Casimir bounds for a Heisenberg magnet on an infinite decorated chain of four sites per cell

Site i has spin sᵢ and spin vector Sᵢ (ħ = 1). H is the sum of h over all shifts of the site numbers by multiples of 4. Enclose the ground-state energy per cell, e₀, for
  (a) h = S₁·S₃ + S₁·S₅ + S₂·S₄ + 2S₂·S₆ + 2S₃·S₄ + 2S₃·S₇ + S₄·S₇, with spin 3/2 on sites 1, 2 and 3; 1/2 on site 4
  (b) h = 2S₁·S₃ + S₁·S₅ + 3S₂·S₄ + S₂·S₆ + 3S₃·S₄ + 3S₃·S₇ + 3S₄·S₇, with spin 5/2 on sites 1 and 2; 1/2 on sites 3 and 4

Bounds are rounded outwards (lower ones down, upper ones up). Percentages come from the rounded numbers as printed.

(a) Giving each term its own lowest eigenvalue, e₀ ≥ −55/2. Larger blocks can do better, and the addition of angular momenta solves some of them. Translates of a term count as the same term.

If the spins of two groups of sites add up to p ≥ q, the scalar product of their spin vectors is at least −q(p + 1). Allowing stars (a site with some of its neighbours), write h as the sum of the left sides in
  S₃·S₄ ≥ −(1/2)·(5/2) = −5/4
  (1/2)S₅·(S₁ + S₉) ≥ −(1/2)·(3/2)·4 = −3
  S₆·(S₂ + S₈ + S₁₀) ≥ −(3/2)·(9/2) = −27/4
  S₇·(S₃ + S₄ + S₅ + S₈ + S₁₁) ≥ −(3/2)·(13/2) = −39/4
The shared terms add up: 1 + 1 = 2 for S₃·S₄; (1/2)·2 = 1 for S₁·S₅; 1·2 = 2 for S₂·S₆, S₃·S₇. So e₀ ≥ −83/4 = −20.75.

Over all pairs of a group with total spin S, Σ Sᵢ·Sⱼ = [S(S+1) − Σ sᵢ(sᵢ+1)]/2. Allowing fully connected groups, write h as the sum of the left sides in
  (1/2)S₃·S₄ ≥ −(1/2)·(1/2)·(5/2) = −5/8
  (1/2)S₅·(S₁ + S₇ + S₉) ≥ −(1/2)·(3/2)·(11/2) = −33/8
  S₆·(S₂ + S₈ + S₁₀) ≥ −27/4
  (1/2)S₇·(S₃ + S₅ + S₈ + S₁₁) ≥ −(1/2)·(3/2)·6 = −9/2
  S₃·S₄ + S₃·S₇ + S₄·S₇ ≥ (3/4 − 2·(15/4) − 3/4)/2 = −15/4
Here 1/2 + 1/2 + 1 = 2 for S₃·S₄; (1/2)·2 = 1 for S₁·S₅; 1/2 + 1/2 = 1 for S₁·S₃; 1·2 = 2 for S₂·S₆; (1/2)·2 + 1 = 2 for S₃·S₇. So e₀ ≥ −79/4 = −19.75. Allowing bipartite blocks (two groups with every bond between them) gains nothing.

For an upper bound, take the state, repeated every eight sites, with
  S₁ᶻ = S₆ᶻ = S₇ᶻ = 3/2, S₂ᶻ = S₃ᶻ = S₅ᶻ = −3/2, S₄ᶻ = 1/2, S₈ᶻ = −1/2
A bond between separate factors of the state gives ⟨Sᵢᶻ⟩⟨Sⱼᶻ⟩. Two cells give e₀ ≤ [(3/2)·(−3/2) + (3/2)·(−3/2) + (−3/2)·(1/2) + 2·(−3/2)·(3/2) + 2·(−3/2)·(1/2) + 2·(−3/2)·(3/2) + (1/2)·(3/2) + (−3/2)·(3/2) + (−3/2)·(3/2) + (3/2)·(−1/2) + 2·(3/2)·(−3/2) + 2·(3/2)·(−1/2) + 2·(3/2)·(−3/2) + (−1/2)·(−3/2)]/2 = −15.

Hence −19.75 ≤ e₀ ≤ −15, a gap of 32% of the trial energy's depth below the spectrum's mean (at 0).

(b) Term by term, e₀ ≥ −33.

Allowing stars, write h as the sum of the left sides in
  S₂·S₄ ≥ −(1/2)·(7/2) = −7/4
  (1/2)S₅·(S₁ + S₇ + S₉) ≥ −(1/2)·(5/2)·(13/2) = −65/8
  (1/2)S₆·(S₂ + S₈ + S₁₀) ≥ −65/8
  (3/2)S₇·(S₃ + S₄ + S₅ + S₈ + S₁₁) ≥ −(3/2)·(1/2)·(11/2) = −33/8
  (3/2)S₄·(S₂ + S₃ + S₇) ≥ −(3/2)·(1/2)·(9/2) = −27/8
Here 1 + 1/2 + 3/2 = 3 for S₂·S₄; (1/2)·2 = 1 for S₁·S₅, S₂·S₆; 1/2 + 3/2 = 2 for S₁·S₃; (3/2)·2 = 3 for S₃·S₇; 3/2 + 3/2 = 3 for S₄·S₇, S₃·S₄. So e₀ ≥ −51/2 = −25.5. Allowing fully connected groups gains nothing. Allowing bipartite blocks gains nothing.

For an upper bound, take the state, repeated every eight sites, with
  S₂ + S₇ (spin 3) and S₄ coupled to spin 5/2 up, with scalar product −2 and ⟨S₂ᶻ⟩ = 50/21, ⟨S₄ᶻ⟩ = −5/14, ⟨S₇ᶻ⟩ = 10/21
  S₈ and S₆ + S₁₁ (spin 3) coupled to spin 5/2 down, with scalar product −2 and ⟨S₆ᶻ⟩ = −50/21, ⟨S₈ᶻ⟩ = 5/14, ⟨S₁₁ᶻ⟩ = −10/21
  S₁ᶻ = 5/2, S₅ᶻ = −5/2
In a group of sites at its largest spin p, Sᵢ acts as sᵢ/p times the group's spin, and an inner bond gives sᵢsⱼ. The moments follow from a rule: if spins p and q are coupled to total spin S with Sᶻ = S, the first has the mean z component [S(S+1) + p(p+1) − q(q+1)]/(2S + 2). Two cells give e₀ ≤ [2·(5/2)·(−10/21) + (5/2)·(−5/2) + 3·(−5/3) + (50/21)·(−50/21) + 3·(−10/21)·(−5/14) + 3·(−10/21)·(10/21) + 3·(−1/3) + 2·(−5/2)·(10/21) + (−5/2)·(5/2) + 3·(−5/3) + (−50/21)·(50/21) + 3·(10/21)·(5/14) + 3·(10/21)·(−10/21) + 3·(−1/3)]/2 ≤ −20.4699.

Hence −25.5 ≤ e₀ ≤ −20.4699, a gap of 25% of the trial energy's depth below the spectrum's mean (at 0).